Stretching zero-point energy of 1,3-diselenetane

Consider the 4 bonds to hydrogen of 1,3-diselenetane (SMILES C1[Se]C[Se]1), leaving out all other motion: 1, 2, 3 and 4 are C–H (1.098 Å, a = 1.97 Å⁻¹). With Δrᵢ a bond's extension and aᵢ its Morse parameter, let xᵢ = aᵢΔrᵢ ∈ ℝ, pᵢ = −i∂/∂xᵢ and yᵢ = 1 − exp(−xᵢ). Wilson's kinetic matrix and B3LYP/def2-SVP force constants, rounded and without couplings under 0.4%, give symmetric matrices g and f. In cm⁻¹, H = p·gp + y·fy, with

p·gp = 70.4(p₁² + p₂² + p₃² + p₄²) − 3.9(p₁p₂ + p₃p₄),
y·fy = 34900(y₁² + y₂² + y₃² + y₄²) + 380(y₁y₂ + y₃y₄).

Bound its lowest eigenvalue E. All claims are about this model, not about experiment.

Bounds, including any figure marked "at least", are rounded outwards (lower ones down, upper ones up); within lower bounds, ε and d·η/2 are rounded up, and the bonds' energies down, while the full N is shrunk slightly. The percentages below come from the printed numbers.

Uncoupled, each bond would be a Morse oscillator with energy √(gᵢᵢfᵢᵢ) − gᵢᵢ/4, in all 4·1549.8693 = 6199.4772. Since |2gᵢⱼpᵢpⱼ| ≤ ε(gᵢᵢpᵢ² + gⱼⱼpⱼ²) for ε = |gᵢⱼ|/√(gᵢᵢgⱼⱼ), and likewise for f, paying for the cross terms leaves the shares (0.972, 0.972, 0.972, 0.972) of the gᵢᵢ and (0.994, 0.994, 0.994, 0.994) of the fᵢᵢ. So E ≥ 4·1523.61 = 6094.44, and with one quantum in bond 1 the next level is at least 9039.04.

Completing a square with any vector field F(x) gives p·gp ≥ div F − F·g⁻¹F. Take F = N(y − η) for a matrix N with diagonal d, so that div F = Σdᵢ(1 − yᵢ), and put η = f⁻¹d/2. What remains is a quadratic form, and

E ≥ tr N − d·η/2 whenever f − Nᵀg⁻¹N ⪰ 0.

For N = diag(1549.8, 1549.8, 1549.8, 1549.8) that matrix has the pivots 756, 0.890, 756, 0.890, and E ≥ 6199.2 − 68.45. The choice N = √(gf) makes the matrix vanish. Its trace is half the sum of the harmonic frequencies 3099.6, 3099.6, 3169.4, 3169.4, which before their rounding is at least 6269.0161. It has d = (1567.25, 1567.25, 1567.25, 1567.25) and η = (0.0223, 0.0223, 0.0223, 0.0223), whose unrounded values give d·η/2 ≤ 69.9996. A rounded version that passes the test exactly is N = [1567.24, −17.44, 0, 0; −17.44, 1567.24, 0, 0; 0, 0, 1567.24, −17.44; 0, 0, −17.44, 1567.24], which gives 6198.961.

From above, take the product of exp(−bᵢ(1 − mᵢ)xᵢ + bᵢyᵢ), with b = (22.27, 22.27, 22.27, 22.27) and means ⟨y⟩ = m = (0.0223, 0.0223, 0.0223, 0.0223). Its energy is 3065.692 (kinetic) + 3064.367 (variances) + 69.800 (m·fm). Ritz's method multiplies it by polynomials in y. Each distance below is to the best opposite bound, 6199.023025 or 6199.023027, relative to the anharmonic correction 69.9996.

method | bound | distance | time
N diagonal | ≥ 6130.75 | 98% | 20 ms
N on bonds that meet (8 entries) | ≥ 6199.0165 | 0.0093% | 20 ms
N full (16 entries) | ≥ 6199.0165 | 0.0093% | 4 ms
degree 0 (1 function) | ≤ 6199.86 | 1.2% | 20 ms
degree 2 (15 functions) | ≤ 6199.036 | 0.019% | 20 ms
degree 4 (70 functions) | ≤ 6199.023040 | 2.1×10⁻⁵% | 30 ms
degree 6 (210 functions) | ≤ 6199.023027 | 2.9×10⁻⁶% | 50 ms

Temple's inequality, with the variance 0.001077 at degree 6 and the next level's bound 9039.04, gives E ≥ 6199.023025. That beats the full N. So 6199.023025 ≤ E ≤ 6199.023027 for 1,3-diselenetane, and the uncoupled value is too high by at least 0.45.

Forcing some entries of N to zero, and maximizing its trace again, shows what the 3 kinds of pair with the largest |NᵢⱼNⱼᵢ| are worth; the loss is the fall in the lower bound. Couplings are relative to the geometric mean of the diagonal, and the correlation of the y's is the Ritz state's.

pairs | bonds | in g | in f | correlation | loss
(1,2) (3,4) | C–H, C–H | −0.028 | 0.005 | −0.016 | 68
(1,3) (2,4) | C–H, C–H | 0 | 0 | −1×10⁻¹¹ | <0.3
(1,4) (2,3) | C–H, C–H | 0 | 0 | −1×10⁻¹¹ | <0.3

For other masses, recalculate the full N, and the Ritz value at degree 6 with b and m adapted to the new g. A deuteron on bond 1 makes g₁₁ = 37.97 and 5790.5711 ≤ E ≤ 5790.5784.

Gaps and ratios use the printed bounds unless stated. Intermediate decimals and uncertified values are each rounded from full precision. The final lower bound is from Temple's inequality. The rounded N that is printed proves less.